Cutting an 11-site piece of the triangular lattice into fragments: lower bounds in the Hubbard model

The sites, with one orbital each, lie on a triangular grid:

 1   2       3   4
   5   6   7       8
     9      10  11

The 14 nearest-neighbour bonds are 1–2, 3–4, 5–6–7, 10–11, 1–5, 2–5, 2–6, 3–7, 4–8, 5–9, 6–9, 7–10 and 8–11. The Hamiltonian is H = −Σ tᵢⱼhᵢⱼ + U Σ nᵢ↑nᵢ↓, where hᵢⱼ = Σσ (c†ᵢσ cⱼσ + h.c.) hops along a bond. The hopping tᵢⱼ is 2 on 1–5, and 1 on the other bonds, with U = 4.

We bound E₀, the lowest energy of this finite lattice model with six electrons, using interacting pieces of at most five sites.

Bounds are rounded outwards (lower ones down, upper ones up, after a tiny safety margin that can shift even round values), unless marked “about”. Gaps and percentages come from the printed numbers.

From above, the best determinant found, with Sᶻ = 1, gives −10.482 and a Lanczos vector of spin 1 over 27,225 determinants gives E₀ ≤ −11.292, with a hopping energy of −12.6. For a lower bound, put xᵢ = nᵢ − 1 and qᵢ = xᵢ²/2. Since Σxᵢ = −5, the on-site terms equal 4Σqᵢ − 10, and any multiple μ(Σxᵢ + 5) can be subtracted. If H is cut into pieces, E₀ is at least the sum of their lowest eigenvalues, each taken over all electron numbers N and spins S (Anderson's bound).

Start with the bonds. Each term is shared equally among those of the 14 pieces that contain it. Here μ = −3.6, which leaves a constant of 8. Like pieces share a row.

piece | how many | N, S | energy ≥
−h₁₂ + 2q₁ + (4/3)q₂ + 1.8x₁ + 1.2x₂ | 3 | 1, 1/2 | −1.676
−2h₁₅ + 2q₁ + q₅ + 1.8x₁ + 0.9x₅ | 1 | 2, 0 | −3.389
−h₂₅ + (4/3)q₂ + q₅ + 1.2x₂ + 0.9x₅ | 3 | 2, 0 | −1.513
−h₃₄ + 2(q₃ + q₄) + 1.8(x₃ + x₄) | 4 | 1, 1/2 | −1.801
−h₅₆ + q₅ + q₆ + 0.9(x₅ + x₆) | 1 | 2, 0 | −1.562
−h₅₉ + q₅ + 2q₉ + 0.9x₅ + 1.8x₉ | 2 | 1, 1/2 | −1.620

So E₀ ≥ 8 − 3×1.676 − 3.389 − 3×1.513 − 4×1.801 − 1.562 − 2×1.620 = −16.962. The pieces' ground states disagree: ⟨q₁⟩ is 0.213 in {1, 5} but 0.283 in {1, 2} (the symmetry-averaged trial state has 0.266). Moving a little of a term to the piece where it contributes the higher energy raises the sum.

The next table tunes the shares, then adds a free-electron piece that spans the whole graph (its minimum is −Σ|one-electron levels|), and then lets overlapping pieces trade terms Sᵢ·Sⱼ, xᵢxⱼ and longer hops that cancel in the sum. Each entry has its own tuned μ. A piece that lies inside a larger one is dropped. A linking piece is a bond that those rings miss, with its neighbours if that makes at most six.

pieces | how many | sites in each | equal | tuned | free piece | trades | gap/hopping energy | seconds
bonds | 14 | 2 | −16.83 | −16.02 | −13.15 | −13.15 | 15% | 0.9
stars (a site and its neighbours) | 8 | 3–5 | −13.94 | −12.98 | −12.37 | −11.97 | 5.4% | 1.8
connected triples | 19 | 3 | −15.83 | −14.99 | −12.75 | −12.34 | 8.3% | 3.4
triangles with linking pieces | 9 | 3–5 | −15.41 | −14.63 | −12.61 | −12.43 | 9.0% | 1.3
connected sets of four | 25 | 4 | −14.77 | −13.45 | −12.58 | −12.07 | 6.2% | 6.8
fused triangles (joined in pairs where they share a bond) with linking pieces | 8 | 4–5 | −14.07 | −13.36 | −12.53 | −12.16 | 6.9% | 1.5

For the stars, the three steps remove 36%, 23% and 15% of the equal shares' gap. The connected triples end above the triangles with linking pieces, although the latter have up to five sites. Without the free piece, the tuned bonds, connected triples and triangles with linking pieces do worse than simply dropping U, which gives about −13.52.

Here is a whole certificate on the stars, with the shares from the column “free piece” rounded. Here μ = −2.7, which leaves a constant of 3.5. Three pieces are left with no terms. Copies are images under the symmetry (3↔10, 4↔11). A piece's slack is its mean in the symmetry-averaged trial state less its bound.

piece | copies | N, S | energy ≥ | slack
−0.6(h₁₂ + h₆₉) − 1.6h₁₅ − 1.1h₂₅ − 0.5(h₂₆ + h₅₆) − 0.8h₅₉ + 4(q₁ + q₂ + q₅ + q₉) + 3.5q₆ + 2.3x₁ + 2.5(x₂ + x₅ + x₉) + 1.4x₆ | 1 | 2, 0 | −5.221 | 0.065
−0.3h₃₄ − 0.4h₄₈ + 2q₃ + 3.8q₄ + 1.7q₈ + 1.1x₃ + 1.9x₄ + 0.9x₈ | 2 | 2, 0 | −0.663 | 0.172
−0.3(h₃₇ + h₆₇ + h₇,₁₀) + 2(q₃ + q₁₀) + 0.5q₆ + 4q₇ + 0.9(x₃ + x₁₀) + 0.2x₆ + 1.8x₇ | 1 | 3, 1/2 | −0.506 | 0.252
0.2(q₄ + q₁₁) + 0.6q₈ + 0.1(x₄ + x₁₁) + 0.3x₈ | 1 | tie, 0 to 3 electrons | −0.001 | 0.021
−0.4(h₁₂ + h₁₅ + h₆₉) + 0.1h₂₅ − 0.5(h₂₆ + h₅₆) − 0.7(h₃₄ + h₃₇ + h₆₇ + h₇,₁₀ + h₁₀,₁₁) − 0.6(h₄₈ + h₈,₁₁) − 0.2h₅₉ + 0.4x₁ + 0.2(x₂ + x₅ + x₉) + 0.7(x₃ + x₄ + x₁₀ + x₁₁) + 1.1x₆ + 0.9x₇ + 0.6x₈ | 1 | free | −8.881 | 0.460

So E₀ ≥ 3.5 − 5.221 − 2×0.663 − 0.506 − 0.001 − 8.881 = −12.435. The slacks of all copies add up to 1.142, which is this certificate's gap up to rounding, and 40% of that lies in the free piece. The best entry in the table of all the cuts gives −11.97 ≤ E₀ ≤ −11.292.